The 4fσ level of BH⁵⁺ at R = 2.5 bohr

An electron in ℝ³ has H = −½Δ − 5/r_A − 1/r_B in atomic units, with A and B fixed 2.5 apart. In ξ = (r_A+r_B)/2.5 and η = (r_B−r_A)/2.5, 4fσ has axial angular momentum m = 0, no node in ξ and 3 nodes in η. We enclose the 4fσ eigenvalue E.

Bounds are rounded outwards (lower ones down, upper ones up). Gaps and percentages come from the printed numbers, unless stated otherwise.

At R = 0 the level is the 4f state of charge 6, at −9/8. 1sσ, 2pσ, 3dσ and 4fσ never cross, so at large R they end at −25/2 (n = 1 on A), −25/8 (n = 2 on A), −25/18 (n = 3 on A) and −25/32 (n = 4 on A), 4fσ with parabolic numbers n₁ = 0, n₂ = 3.

With E = −(8/25)p², 2r_Ar_B(H−E) splits into
X = −∂(ξ²−1)∂ + p²(ξ²−1) − 15ξ on ξ > 1 and Y = −∂(1−η²)∂ + p²(1−η²) − 10η on |η| < 1.
Let α be X's lowest eigenvalue, and β Y's fourth. Both grow with p, and they cancel at the p of 4fσ. So any p and λ with α ≥ λ ≥ −β prove E ≥ −(8/25)p², and the reverse inequalities prove the reverse.

For a lower bound take p = 2.035 and λ = −15, and put ν = 15/2p = 1500/407 and x = 4.07(ξ−1). Expand in Laguerre functions, f = e^(−x/2) Σ cₖLₖ(x). X is the diagonal 8.14(k+1/2) − ν(ν−1) − 15, plus D†D with D = x d/dx + x/2 − 1093/407. D†D is a sum of squares that link neighbouring k. Dropping the squares that reach k ≥ 3 can only lower X + 15. It leaves a diagonal tail ≥ 18.5 and this form, exact in the proof and rounded here:
−5.827c₀² + 2.313c₁² + 10.45c₂² + (2.686c₀ + c₁)² + (1.686c₁ + 2c₂)².
Gaussian elimination, here and below on the exact form, gives the pivots 1.38 (c₀), 0.944 (c₁), 2.42 (c₂). Each negative one counts an eigenvalue under λ, and with no negative pivot, α ≥ −15.

On series Σ (2l+1)uₗPₗ(η) of Legendre polynomials, Y − 15 has the form Σ [(2l+1)(l²+l−25)uₗ² + 10(l+1)(uₗ−uₗ₊₁)² + 4.141225(l+1)(l+2)(uₗ−uₗ₊₂)²/(2l+3)]. Dropping the squares that reach l ≥ 7 leaves a tail ≥ 31 and this symmetric 7×7 band matrix:
l | diagonal | to l+1 | to l+2 | pivot
0 | −12.24 | −10 | −2.761 | −12.2
1 | −34.03 | −20 | −4.969 | −25.9
2 | −35.14 | −30 | −7.099 | −22.3
3 | −6.828 | −40 | −9.203 | 25.8
4 | 63.39 | −50 | −11.29 | 27.0
5 | 174.2 | −60 | – | 32.0
6 | 292.3 | – | – | 58.8
With 3 negative pivots, β ≥ 15 and E ≥ −(8/25)(2.035)² ≥ −1.326.

For an upper bound keep every square, but set the coefficients with k ≥ 3 or l ≥ 7 to zero, which can only raise α and β. At p = 2.02, λ = −15.06 and ν = 375/101, X + 15.06 gives
−5.973c₀² + 2.107c₁² + 10.19c₂² + (2.713c₀ + c₁)² + (1.713c₁ + 2c₂)² + (0.7129c₂)²,
which is about −0.89 at (c₀, c₁, c₂) = (8, −4, 1), so α < −15.06. Y − 15.06 gives Σ [(2l+1)(l²+l−25.06)uₗ² + 10(l+1)(uₗ−uₗ₊₁)² + 4.0804(l+1)(l+2)(uₗ−uₗ₊₂)²/(2l+3)]:
l | diagonal | to l+1 | to l+2 | pivot
0 | −12.34 | −10 | −2.720 | −12.3
1 | −34.28 | −20 | −4.896 | −26.2
2 | −35.58 | −30 | −6.995 | −22.9
3 | −7.456 | −40 | −9.068 | 24.5
4 | 62.58 | −50 | −11.13 | 23.4
5 | 186.6 | −60 | – | 20.1
6 | 376.6 | – | – | −26.4
With 4 negative pivots, β < 15.06 and E < −1.305.

Keeping N Laguerre and L Legendre terms, and tuning p, gives these bounds on E. The spreads are the distances between the two bounds on α, and on β, at the true p.
N | L | α spread | β spread | lower | upper | gap/(−E) | time
0 | 0 | – | – | −13.9 | none | – | 7 ms
2 | 5 | 0.7 | 2 | −1.57 | −1.21 | 28% | 9 ms
3 | 7 | 0.006 | 0.06 | −1.3173 | −1.3080 | 0.71% | 10 ms
3 | 9 | 0.006 | 0.0001 | −1.30949 | −1.30866 | 0.063% | 9 ms
4 | 9 | 6×10⁻⁶ | 0.0001 | −1.308943 | −1.308922 | 0.0016% | 8 ms
4 | 11 | 6×10⁻⁶ | 8×10⁻⁸ | −1.30892395 | −1.30892312 | 6.3×10⁻⁵% | 10 ms
5 | 11 | 8×10⁻⁸ | 8×10⁻⁸ | −1.308923443 | −1.308923420 | 1.8×10⁻⁶% | 10 ms
The first row, with no squares, solves 2p + 7.5/p − 56.25/p² = 13. With long cuts but one whole group of squares omitted, the bound is −4.24 without 10(1−η) (224% too low), −1.99 without D†D (52% too low) and −1.74 without p²(1−η²) (33% too low).

Uncertified, the eigenfunctions of X and Y for 4fσ have ⟨ξ⟩ = 1.609, ⟨ξ²⟩ = 2.838, ⟨η⟩ = −0.225 and ⟨η²⟩ = 0.540. So ⟨1/r_A⟩ = (4/5)(1.609 − 0.225)/(2.838 − 0.540) = 0.482, ⟨1/r_B⟩ = (4/5)(1.609 + 0.225)/(2.838 − 0.540) = 0.638. Their unrounded values give ⟨−½Δ⟩ = 1.74 and, by the virial theorem, dE/dR = −0.17.

Going through the united atom's n = 4 shell, cuts that reach a gap of 0.01% before rounding give:
level | ξ, η nodes | p | N | L | E
4sσ | 3, 0 | 1.7 | 6 | 7 | [−0.94902, −0.94900]
4pσ | 2, 1 | 1.8 | 5 | 8 | [−1.0123, −1.0122]
4pπ | 2, 0 | 1.7 | 5 | 6 | [−0.97442, −0.97438]
4dσ | 1, 2 | 1.9 | 4 | 8 | [−1.1910, −1.1908]
4dπ | 1, 1 | 1.8 | 4 | 7 | [−1.0611, −1.0610]
4dδ | 1, 0 | 1.8 | 4 | 6 | [−1.0070, −1.0069]
4fσ | 0, 3 | 2.0 | 4 | 9 | [−1.3090, −1.3089]
4fπ | 0, 2 | 1.9 | 4 | 8 | [−1.1739, −1.1737]
4fδ | 0, 1 | 1.8 | 3 | 7 | [−1.0918, −1.0917]
4fφ | 0, 0 | 1.8 | 3 | 5 | [−1.0409, −1.0407]
This proves 4fσ < 4dσ < 4fπ < 4fδ < 4dπ < 4fφ < 4pσ < 4dδ < 4pπ < 4sσ.